The vertical singlet–triplet gap of methyl isothiocyanate, by partitioning

Methyl isothiocyanate, C₂H₃NS, has the SMILES CN=C=S, whose order numbers its heavy atoms. The conformer taken has these (x, y, z) in Å and their images under x → −x: C1 (0, −0.13, 0.99), N2 (0, 0.21, −0.38), C3 (0, 0.25, −1.56), S4 (0, 0.32, −3.13), H on C1 (0.89, −0.71, 1.24), H on C1 (0, 0.78, 1.60). Ĥ is the Coulomb Hamiltonian of 22 electrons (16 more are frozen) in 13 orbitals: 8a′² 9a′² 10a′² 11a′² 2a″² 12a′² 13a′² 3a″² 14a′² 15a′² 4a″² of Hartree–Fock (RHF) in cc-pVDZ, and the lowest 2 of the 8 virtual combinations closest to the STO-3G space. Its rounded integrals define a finite-basis problem, not the continuum one. Energies are in mEh, with totals counted from E(RHF) = −529.456 Eh. The Fock levels are 8a′ −1295 (53% on N2), 9a′ −1064, 10a′ −993 (35% on S4), 11a′ −743 (39% on C1), 2a″ −654 (40% on C1), 12a′ −651 (40% on C1), 13a′ −580 (75% on S4), 3a″ −526 (34% on C3), 14a′ −525 (33% on C3), 15a′ −347 (72% on S4), 4a″ −346 (73% on S4), 16a′ 258 (55% on C3) and 5a″ 266 (55% on C3). Percentages are uncertified weights of orbitals on atoms and, below, of vectors in excitations i → a of the RHF determinant (only the largest are listed). The active orbitals are then relaxed to minimize the mean energy of the two states below (CASSCF), and keep their names.

Bound G = E(triplet) − E(singlet) between the lowest states of each spin in these orbitals (labels in Cs), from growing sets of perturbatively selected configurations. Bounds are rounded outwards. Widths are taken from the printed bounds; other table entries, intermediate steps and diagnostics use unrounded values.

As an exception, the bounds on G come from the printed bounds on the two energies. The Ritz bound U is rounded up.

Each set starts from the heaviest configuration in its spin's lowest state, as found by an untimed diagonalization. The kept configurations give a Ritz bound U, with residual r. Replacing Ĥ's block among the others by anything smaller gives a lower bound, as a small Schur complement. Two choices are a flat floor q, and a scaled diagonal U + κ(D − U), with D each configuration's mean energy. The best q and κ are found from that whole block, and proved by Cholesky factorizations. For small r, the scaled bound is usually about U − e₂/κ, where e₂ = Σr²/(D − U) is the second-order correction.

The singlet (1226 ¹A′ states) starts from RHF's occupations. Its largest second-order terms are 18.5 (15a′ 4a″ → 16a′ 5a″), 12.1 (3a″ 14a′ → 16a′ 5a″) and 7.84 (15a′² → 16a′²). With a residual norm of 285.71 and q = 169, the flat bound is 88.57 − √(80.43² + 285.71²) ≈ −208.3.
kept | ms | U | ‖r‖ | q | flat bound | e₂ | κ | scaled bound | state that limits κ
1 | 800 | 8.2 | 286 | 169 | −208.3 | 87.2 | 0.36 | −152.8 | 47% 15a′ → 16a′
6 | 610 | −20.9 | 227 | 174 | −175.8 | 47.3 | 0.41 | −117.5 | 43% 15a′ → 16a′
23 | 700 | −49.1 | 153 | 318 | −120.0 | 17.2 | 0.59 | −81.3 | 47% 4a″ → 5a″
84 | 700 | −63.1 | 69.0 | 380 | −76.2 | 2.57 | 0.60 | −67.8 | 40% 13a′ → 16a′
228 | 950 | −65.57 | 25.2 | 658 | −66.53 | 0.272 | 0.65 | −66.02 | 14% 13a′ 15a′ 4a″² → 16a′² 5a″²
553 | 1500 | −65.837 | 7.25 | 848 | −65.901 | 0.0195 | 0.66 | −65.870 | 13% 11a′ 12a′ 14a′ → 16a′ 5a″²
With 228 kept, the scaled bound is 0.16 under the uncertified −65.858, and the flat one 0.67. Plain U − e₂ is no bound: with 84 kept it gives −65.67, above that −65.858.

The triplet (1491 ³A′ states) starts from 15a′ → 16a′. Left outside is a state that is 89% 4a″ → 5a″, too low for a useful κ. With a residual norm of 234.33 and q = 176, the flat bound is 183.41 − √(7.41² + 234.33²) ≈ −51.1.
kept | ms | U | ‖r‖ | q | flat bound | e₂ | κ | scaled bound | state that limits κ
1 | 2000 | 190.9 | 234 | 176 | −51.1 | – | – | – | 89% 4a″ → 5a″
8 | 6400 | 172.9 | 212 | 282 | 7.4 | 43.4 | 0.37 | 80.1 | 48% 14a′ → 16a′
26 | 23000 | 145.5 | 135 | 308 | 52.3 | 15.4 | 0.46 | 111.9 | 34% 13a′ → 16a′
96 | 7500 | 130.6 | 44.7 | 357 | 107.9 | 1.34 | 0.52 | 127.7 | 64% 13a′ → 16a′
270 | 1100 | 129.28 | 18.3 | 728 | 128.65 | 0.175 | 0.62 | 128.97 | 19% 13a′ 15a′² → 16a′ 5a″²
671 | 2300 | 129.094 | 5.48 | 866 | 129.048 | 0.0127 | 0.67 | 129.072 | 13% 11a′ 2a″ 12a′ 3a″ → 16a′² 5a″²
With 270 kept, the scaled bound is 0.11 under the uncertified 129.080, and the flat one 0.43. Plain U − e₂ is no bound: with 8 kept it gives 129.5, above that 129.080. Ignoring the signs outside the kept 270, as Gershgorin's discs do, would cut κ from 0.62 to −0.37.

Factorizations show that no other symmetry of either spin in this space falls below its bound. Row by row, with the better lower bound, G lies in [−59.3, 343.7], [101.0, 290.4], [161.0, 226.8], [190.8, 198.4], [194.54, 195.30] and [194.909, 194.964]. The last is [5.3037, 5.3053] eV, with a width of 0.028% of the uncertified |G| = 194.9 mEh. In this space the singlet is lower, as row 2 is the first to show.

Varying C1–N2 (moving its two sides rigidly), with new orbitals and about 45% kept:
C1–N2 | singlet | energy | triplet | energy | G
1.20 Å | ¹A′, 92% RHF's occupations | [−10.731, −10.701] | ³A′, 91% 15a′ → 16a′ | [179.012, 179.030] | [189.713, 189.761]
1.41 Å | ¹A′, 92% RHF's occupations | [−65.870, −65.837] | ³A′, 91% 15a′ → 16a′ | [129.072, 129.094] | [194.909, 194.964]
1.60 Å | ¹A′, 92% RHF's occupations | [−48.846, −48.816] | ³A′, 91% 15a′ → 16a′ | [146.632, 146.654] | [195.448, 195.500]
1.90 Å | ¹A′, 93% RHF's occupations | [31.152, 31.194] | ³A′, 80% 15a′ → 16a′ | [153.094, 153.122] | [121.900, 121.970]
2.30 Å | ¹A′, 72% 15a′ → 16a′ | [92.491, 92.499] | ³A′, 87% 15a′ → 16a′ | [94.323, 94.326] | [1.824, 1.835]

So G is higher at 1.60 Å than at any other value shown.